Building the Kantorovich potential of four electrons on 6 sites of a face-centred cubic lattice

A finite lattice model has four electrons, at most two per site. With coordinates in units of 1/√2, the sites are A (1,1,0), B (0,2,0), C (1,0,1), D (2,1,1), E (1,2,1), F (1,1,2). The Coulomb pair energy 100/r is rounded to w = 100, 71, 58 at squared distances r² = 1, 2, 3. A pair on one site has w = 200. The mean occupations are ρ = A 0.6, B 0.7, C 0.3, D 0.7, E 1, F 0.7. A plan is a mixture of configurations (lists of occupied sites) with these means, and V is the least mean repulsion of any plan. No quantum state with these occupations has less.

The pair energies are
    A   B   C   D   E   F
A 200 100 100 100 100  71
B     200  58  58 100  58
C         200 100  71 100
D             200 100 100
E                 200 100
F                     200

Given any potential u on the sites, call a configuration's repulsion minus its sum of u its net energy. If c is the lowest of the 90 net energies, averaging gives V ≥ c + Σ u_i ρ_i. Start from u = 0. The lowest configuration is BCDF, so V ≥ c = 58 + 58 + 58 + 100 + 100 + 100 = 474.

If every lowest configuration has at most k electrons in a set S, but ρ(S) > k, raising u on S by δ gains δ(ρ(S) − k), until a fuller configuration ties. Each step scans many sets for an S with a large gain. It lists the configurations that are lowest, then one that ties with them soonest and its present net energy.
1. S = AE has ρ = 1.6 but gets none from BCDF. ABCF has 1 there, at 487, so δ = 13. Now u = (13, 0, 0, 0, 13, 0), c = 474, V ≥ 494.8.
2. S = AE has ρ = 1.6 but gets at most 1 from ABCF, ABDF, BCDE, BCDF, BCEF. ABCE has 2 there, at 529 − 13 − 13 = 503, so δ = 29. Now u = (42, 0, 0, 0, 42, 0), c = 445, V ≥ 512.2.
3. S = DEF has ρ = 2.4 but gets at most 2 from ABCE, ABCF, ABDF, ABEF, BCDE, BCEF. BDEF has 3 there, at 516 − 42 = 474, so δ = 29. Now u = (42, 0, 0, 29, 71, 29), c = 387, V ≥ 523.8.
4. S = ADE has ρ = 2.3 but gets at most 2 from ABDF, ABEF, BCDE, BCEF, BDEF. ADEF has 3 there, at 571 − 42 − 29 − 71 − 29 = 400, so δ = 13. Now u = (55, 0, 0, 42, 84, 29), c = 361, V ≥ 527.7.

The lowest configurations can now be mixed into ρ, and such a plan attains the bound:
probability | configuration | repulsion | sum of u
0.3 | ABEF | 100 + 100 + 71 + 100 + 58 + 100 = 529 | 168
0.3 | ADEF | 100 + 100 + 71 + 100 + 100 + 100 = 571 | 210
0.3 | BCDE | 58 + 58 + 100 + 100 + 71 + 100 = 487 | 126
0.1 | BDEF | 58 + 100 + 58 + 100 + 100 + 100 = 516 | 155
Hence V = 0.3·529 + 0.3·571 + 0.3·487 + 0.1·516 = 527.7, which is 347.44 below the mean field, ½Σ_ij w_ij ρ_i ρ_j = 875.14. Relative to that 347.44, the gap was 15% initially, 9.5% after step 1, 4.5% after step 2 and 1.1% after step 3.

A state with this density exceeds V by its mean net energy above c. The next configurations are ACEF (13 above), BCEF (13 above), ABDE (16 above), ABCE (29 above), ACDE (29 above) and ABCF (42 above), which ties with one other. So any state with this density, quantum or classical, whose repulsion is at most 529 has at least 90% of its probability on the five lowest ones.